A particle in a wavy disc with the harmonics 2 and 6

A hard wall follows (1.5ρ cos t, ρ sin t), with ρ = 1 − 0.1 cos 2t − 0.02 cos 6t. Bound the lowest eigenvalue λ of the continuum −∇² inside.

Bounds, including those on the sums u and v, are rounded outwards (lower ones down, upper ones up). Percentages come from the printed bounds.

The area is 1.5078π, so Faber–Krahn gives λ ≥ 3.835. In polar coordinates, these two sums solve −∇²ψ = k²ψ exactly, for k = 1.97 and 1.99:

u = J₀(1.97r) + 0.3 J₂(1.97r) cos 2θ + 0.19 J₄(1.97r) cos 4θ − 4.7 J₆(1.97r) cos 6θ − 59 J₈(1.97r) cos 8θ
v = J₀(1.99r) + 0.28 J₂(1.99r) cos 2θ + 0.13 J₄(1.99r) cos 4θ − 4.7 J₆(1.99r) cos 6θ − 55 J₈(1.99r) cos 8θ

Along the part of the wall that symmetry doesn't repeat, with each term rounded to four decimals and left out if that gives zero:

t | r, θ | u on the wall | v on the wall
0° | 1.320, 0.0° | −0.0970 + 0.1377 + 0.0160 − 0.0247 − 0.0099 = 0.0221 | −0.1093 + 0.1294 + 0.0113 − 0.0261 − 0.0100 = −0.0047
7.5° | 1.328, 5.0° | −0.1040 + 0.1361 + 0.0153 − 0.0220 − 0.0079 = 0.0175 | −0.1163 + 0.1279 + 0.0108 − 0.0233 − 0.0079 = −0.0088
15° | 1.344, 10.1° | −0.1193 + 0.1307 + 0.0129 − 0.0133 − 0.0018 = 0.0092 | −0.1314 + 0.1227 + 0.0091 − 0.0141 − 0.0018 = −0.0155
22.5° | 1.356, 15.4° | −0.1300 + 0.1202 + 0.0083 + 0.0013 + 0.0067 = 0.0065 | −0.1421 + 0.1128 + 0.0058 + 0.0014 + 0.0068 = −0.0153
30° | 1.350, 21.1° | −0.1245 + 0.1036 + 0.0017 + 0.0165 + 0.0115 = 0.0088 | −0.1366 + 0.0973 + 0.0012 + 0.0175 + 0.0116 = −0.0090
37.5° | 1.321, 27.1° | −0.0979 + 0.0806 − 0.0050 + 0.0236 + 0.0080 = 0.0093 | −0.1102 + 0.0757 − 0.0036 + 0.0250 + 0.0080 = −0.0051
45° | 1.275, 33.7° | −0.0540 + 0.0516 − 0.0100 + 0.0189 + 0.0001 = 0.0066 | −0.0665 + 0.0486 − 0.0071 + 0.0199 + 0.0001 = −0.0050
52.5° | 1.224, 41.0° | −0.0032 + 0.0181 − 0.0119 + 0.0066 − 0.0047 = 0.0049 | −0.0158 + 0.0171 − 0.0084 + 0.0070 − 0.0047 = −0.0048
60° | 1.180, 49.1° | 0.0423 − 0.0179 − 0.0105 − 0.0055 − 0.0035 = 0.0049 | 0.0297 − 0.0169 − 0.0074 − 0.0058 − 0.0035 = −0.0039
67.5° | 1.149, 58.1° | 0.0751 − 0.0541 − 0.0061 − 0.0112 + 0.0009 = 0.0046 | 0.0626 − 0.0510 − 0.0043 − 0.0119 + 0.0009 = −0.0037
75° | 1.131, 68.1° | 0.0946 − 0.0867 + 0.0004 − 0.0069 + 0.0030 = 0.0044 | 0.0822 − 0.0818 + 0.0003 − 0.0073 + 0.0030 = −0.0036
82.5° | 1.122, 78.8° | 0.1041 − 0.1102 + 0.0066 + 0.0039 = 0.0044 | 0.0917 − 0.1040 + 0.0046 + 0.0041 = −0.0036
90° | 1.120, 90.0° | 0.1068 − 0.1189 + 0.0091 + 0.0099 − 0.0028 = 0.0041 | 0.0944 − 0.1122 + 0.0065 + 0.0104 − 0.0028 = −0.0037

A fine grid with a bound on the second derivative proves u ≥ 0.0041 and v ≤ −0.0035 on the whole wall. As v(0) = 1, a nodal domain of v lies inside, so λ ≤ 1.99² = 3.9601. If u were negative somewhere inside, that nodal domain would have the level 1.97², and so by Faber–Krahn an area of at least 1.490π. For r ≤ 0.15, |Jₘ(x)| ≤ (x/2)ᵐ/m! gives u ≥ J₀(0.2955) − 0.004 > 0. The remaining area 1.4853π is too small. So u is positive, and by Barta λ ≥ 1.97² = 3.8809. Linear programs for the coefficients, which must leave a margin for the gaps in the grid, give:

highest order | lower | upper | gap/upper | time
0 | 3.14 | 4.62 | 32% | 0.1 s
2 | 3.77 | 4.06 | 7.1% | 0.2 s
4 | 3.79 | 4.06 | 6.7% | 0.2 s
8 | 3.912 | 3.935 | 0.58% | 0.3 s
14 | 3.9203 | 3.9269 | 0.17% | 0.4 s
22 | 3.9229 | 3.9244 | 0.038% | 0.6 s

The best lower bound, 3.9229, beats Faber–Krahn by 2.3%.